Ground-state bootstrap of two coupled Kerr oscillators with two-photon driving

Bosonic modes a and b have, with no cut-off on the number of quanta,
  H = a†²a² − 3a†a + 0.25(a†² + a²) + b†²b² − 3b†b + 0.25(b†² + b²) − 0.5(a†b† + ab).
Bound its lowest eigenvalue E₀ on both sides.

Bounds, including derived ones, are rounded outwards (lower ones down, upper ones up). Widths and growth factors come from the printed numbers, and keep two significant digits.

Means are taken in a ground state, averaged over (a, b) → (−a, −b), (a, b) → (b, a) and complex conjugation, so they are real. The equations of motion are
  [a, H] = 2a†a² + 0.5a† − 3a − 0.5b†
  [b, H] = 2b†b² − 0.5a† + 0.5b† − 3b
Stationarity, ⟨[O, H]⟩ = 0, gives
  O = a²: 4⟨a†a³⟩ − 4⟨a²⟩ + ⟨a†a⟩ − ⟨b†a⟩ + 0.5 = 0
  O = ab: 2⟨a†a²b⟩ + 2⟨b†ab²⟩ − 0.5⟨a†a⟩ − 6⟨ab⟩ + ⟨b†a⟩ − 0.5⟨b†b⟩ − 0.5 = 0
  O = b²: 4⟨b†b³⟩ − ⟨b†a⟩ − 4⟨b²⟩ + ⟨b†b⟩ + 0.5 = 0
No operator lowers the ground energy, so ⟨O†[H, O]⟩ ≥ 0:
  O = a: −2⟨a†²a²⟩ − 0.5⟨a²⟩ + 3⟨a†a⟩ + 0.5⟨ab⟩ ≥ 0
  O = a†: 2⟨a†²a²⟩ + 0.5⟨a²⟩ + ⟨a†a⟩ − 0.5⟨ab⟩ − 3 ≥ 0
  O = a†a: −⟨a²⟩ + 0.5⟨ab⟩ ≥ 0
  O = a†b: 2⟨a†²b†a²b⟩ − 2⟨a†b†²ab²⟩ + 0.5⟨a†a²b⟩ + 0.5⟨b†a²b⟩ − 0.5⟨a†ab²⟩ + 4⟨a†b†ab⟩ − 0.5⟨b†ab²⟩ − 2⟨b†²b²⟩ + ⟨ab⟩ − 0.5⟨b²⟩ ≥ 0

For a short certificate, H equals −11 + v†Gv, where the positive pivots of G's Gaussian elimination show that it is a sum of squares:
  v = (b², ab, a², b†b, b†a, a†b, a†a, 1), G = [0.18, −0.018, 0.04, 0, 0, −0.084, −0.01, 0.25; −0.018, 0.03, −0.018, 0.084, 0.01, 0.009, 0.084, −0.5; 0.04, −0.018, 0.18, −0.009, −0.084, 0, 0, 0.25; 0, 0.084, −0.009, 0.82, 0.13, −0.112, −0.09, −1.9475; 0, 0.01, −0.084, 0.13, 0.075, −0.04, −0.112, −0.13; −0.084, 0.009, 0, −0.112, −0.04, 0.075, 0.13, −0.13; −0.01, 0.084, 0, −0.09, −0.112, 0.13, 0.82, −1.9475; 0.25, −0.5, 0.25, −1.9475, −0.13, −0.13, −1.9475, 11], pivots ≈ 0.18, 0.028, 0.16, 0.56, 0.0095, 0.0041, 0.068, 0.082
So E₀ ≥ −11.

By themselves, squares O†O with O above degree 2 add nothing, since their leading terms can't cancel. They count in the rows that impose both ⟨O†O⟩ ≥ 0 and ⟨O†[H, O]⟩ ≥ 0. The table has the least and greatest ⟨H⟩ that the constraints allow, for all O up to a degree, from exactly checked semidefinite duals. The width between them is relative to 1.91, the best upper bound's gain over the best coherent state, whose energy is about −8.

constraints | free moments | lower | upper | width | seconds
squares only | 15 | −10.13 | none | — | 0.03
both, degree 2 | 21 | −10.09 | −3.02 | 3.7 | 0.07
both, degree 3 | 44 | −9.974 | −8.75 | 0.64 | 0.2
both, degree 4 | 78 | −9.914997 | −9.70 | 0.11 | 2
both, degree 5 | 125 | −9.91493183 | −9.902 | 0.0068 | 14

A trial state with 30 oscillator states a mode gives E₀ ≤ −9.91493182. With constraints left out at degree 4, each bound's distance from the opposite end of the best interval, [−9.91493183, −9.91493182], grows by the factor in brackets:

restriction | lower | upper
O above degree 2 only annihilates | −10.014 (×1500) | −3.18 (×31)
O above degree 2 has at most one creation operator | −9.951 (×550) | −6.43 (×16)
no O above degree 2 mixes modes | −9.952 (×570) | −7.71 (×10)
⟨O†[H, O]⟩ ≥ 0 only to degree 3, stationarity kept | −9.914998 (×1.0) | −9.52 (×1.8)
⟨O†O⟩ only to degree 3 | −9.940 (×380) | −9.45 (×2.2)

With ⟨H⟩ at most the trial state's energy, the constraints bound other means, beside uncertified values.

mean of | certified at degree 4 | an optimum with squares only
a†a | [2.30171, 2.30199] | 2.32
a†²a² | [3.6563, 3.6578] | 3.63
a†² + a² | [−2.6761, −2.6738] | −2.77
a†b + b†a | [−3.2739, −3.2703] | −3.31
a†b† + ab | [4.1594, 4.1616] | 4.11
a†b†ab | [5.5231, 5.5245] | 5.55

The best coherent state, rounded to a = 1.4i and b = −1.4i, gives E₀ ≤ −7.996. On the Fock states |1, 1⟩, |1, 3⟩, |2, 2⟩, |3, 1⟩, |3, 3⟩,
  H = [−6, 0.25√6, −1, 0.25√6, 0; 0.25√6, −6, 0, 0, 0.25√6; −1, 0, −8, 0, −1.5; 0.25√6, 0, 0, −6, 0.25√6; 0, 0.25√6, −1.5, 0.25√6, −6],
and the vector (0.38, −0.18, 1, −0.18, 0.54) gives E₀ ≤ −9.18. The ratio ⟨a†²a²⟩/⟨a†a⟩² is in [0.6899, 0.6905], so the number distribution is narrower than Poisson's. The covariance of a†a and b†b is positive, in [0.2239, 0.2267].